The C2–C3 spin correlation in phospholide from density matrices under an energy cap

Phospholide, C₄H₄P⁻, is the planar ring P–CH–CH–CH–CH, numbered 1 to 5 in that order. The ring atoms lie on a circle in the yz plane, with z pointing from its centre to P1 and numbers increasing from +z towards +y, and outside bonds are radial. Its bonds, and their symmetric copies, are P1–C2 = 1.77, C2–C3 = 1.41, C3–C4 = 1.41 and C–H = 1.09 Å. Ĥ is the Coulomb Hamiltonian of 6 π electrons (38 more are frozen) in 5 orbitals: π₁² π₂² π₃² of Hartree–Fock (RHF) in cc-pVDZ, and the 2 virtual π combinations closest to the STO-3G space. Its rounded integrals define a finite-basis problem, not the continuum one. Energies are in mEh, with totals counted from E(RHF) = −494.510 Eh. The Fock levels are π₁ −271 (26% each on C3 and C4), π₂ −97 (37% each on C2 and C5), π₃ −58 (55% on P1), π₄ 465 (32% on P1) and π₅ 565 (37% each on C3 and C4). Percentages are uncertified weights of orbitals on atoms and, below, of vectors in excitations i → a of the RHF determinant (only the largest are listed).

ψ is the lowest of 28 ¹A₁ states (in C₂v), and A is the C2–C3 spin correlation, the scalar product of the π spins on the two atoms, averaged over its C₂v images. Operators are projected on these states. Atomic orbitals are the valence STO-3G functions, projected on the active orbitals and Löwdin-orthogonalized. Enclose ⟨A⟩ in ψ by semidefinite programs over the 106 elements of the one- and two-electron density matrices, given the electron number N, the spin S and an upper bound U on the energy. Bounds are rounded outwards. Widths are taken from the printed bounds; other table entries, intermediate steps and diagnostics use unrounded values.

On the ¹A₁ states, verified factorizations give A₋ = −0.75 ≤ A ≤ A₊ = 0.25. Every state has ⟨O†O⟩ ≥ 0 for O ~ aa (D), a†a† (Q) and a†a (G), and ⟨O†O + OO†⟩ ≥ 0 for aaa (T1) and a†aa (T2). For O ~ a†a that keep its spin and spatial symmetry, the eigenstate ψ also obeys 4 Brillouin equations ⟨[Ĥ, O]⟩ = 0 (B) and, being the lowest, stability, ⟨[O†, [Ĥ, O]]⟩ ≥ 0 (St). So ⟨A⟩ lies between the extremes of A over all density matrices that pass these tests and have ⟨Ĥ⟩ ≤ U; no gap is needed. With U = −40.12, from full CI, verified dual solutions give these intervals, whose widths are in units of 0.0603, the distance from RHF's −0.1826 to the uncertified true −0.2429:
conditions | largest block | seconds | energy ≥ | ⟨A⟩ | width
D and occupations ≤ 2 | 9 | 0.039 | −914 | [−2.16, 0.86] | 50
DQ | 9 | 0.043 | −84 | [−0.50, −0.06] | 7.3
DQG | 13 | 0.066 | −42.9 | [−0.30, −0.19] | 1.8
DQG + B | 13 | 0.071 | −42.9 | [−0.286, −0.200] | 1.4
DQG + T1 + T2 | 63 | 0.46 | −40.148 | [−0.2476, −0.2382] | 0.16
DQG + T1 + T2 + B | 63 | 0.63 | −40.148 | [−0.2466, −0.2391] | 0.12

B removes 22% of the DQG width. It cannot raise the energy bound, since the relaxed set is closed under orbital rotations. T1 and T2 take the distance from that bound to U from 2.78 to 0.028, for which a square-root law predicts a width of 0.11×√(0.028/2.78) ≈ 0.011; it is 0.0094. Keeping occupations between 0 and 2, DQG + B gives [−0.30, −0.19] without D, [−0.34, −0.16] without Q and [−0.44, −0.07] without G.

On states of this N and S, with the squares O†O sorted by O's spin, the DQG certificates read, with rounded multipliers, A + 0.30 ⪰ 0.00909(U − Ĥ) + squares, whose mean in ψ includes 31% from singlet G, 24% from singlet Q and 19% from triplet Q; and −0.19 − A ⪰ 0.00927(U − Ĥ) + squares, whose mean in ψ includes 31% from singlet G, 24% from triplet Q and 21% from triplet G. DQG's extreme one-electron density matrices (uncertified) differ most in:
element | at the minimum | in ψ | at the maximum
π₃–π₄ | 0.081 | 0.002 | −0.078
π₂–π₅ | −0.054 | 0.002 | 0.067
π₁–π₄ | −0.038 | 0.001 | 0.049
π₂ | 1.934 | 1.954 | 1.954
The minimum has |⟨[Ĥ, O]⟩| = 39 for the rotation of π₃ into π₄, and a violated doublet T2 condition, led by a†(π₂) a(π₃) a(π₄). The maximum has |⟨[Ĥ, O]⟩| = 33 for the rotation of π₃ into π₄, and a violated doublet T2 condition, led by a†(π₃) a(π₂) a(π₄).

Looser caps give these intervals, beside the extremes over genuine states under the same cap:
cap U | all ¹A₁ states (uncertified) | DQG | DQG + B | DQG + B + St
none | – | [A₋, A₊] | [−0.67, 0.24] | [−0.66, 0.23]
0 (RHF) | [−0.42, −0.07] | [−0.43, −0.06] | [−0.40, −0.09] | [−0.40, −0.09]
−39.3 (CISD) | [−0.268, −0.217] | [−0.31, −0.18] | [−0.292, −0.195] | [−0.292, −0.195]
−40.12 (full CI) | [−0.2459, −0.2399] | [−0.30, −0.19] | [−0.286, −0.200] | [−0.286, −0.200]

With no cap, B and St leave 89% of DQG's interval, and B alone 91%. The RHF value, −0.18256, is first excluded by DQG, and DQG + T1 + T2 + B proves that correlation in this space lowers ⟨A⟩ by 0.0565 to 0.0641. ⟨A⟩ is negative, as DQ is the first to prove.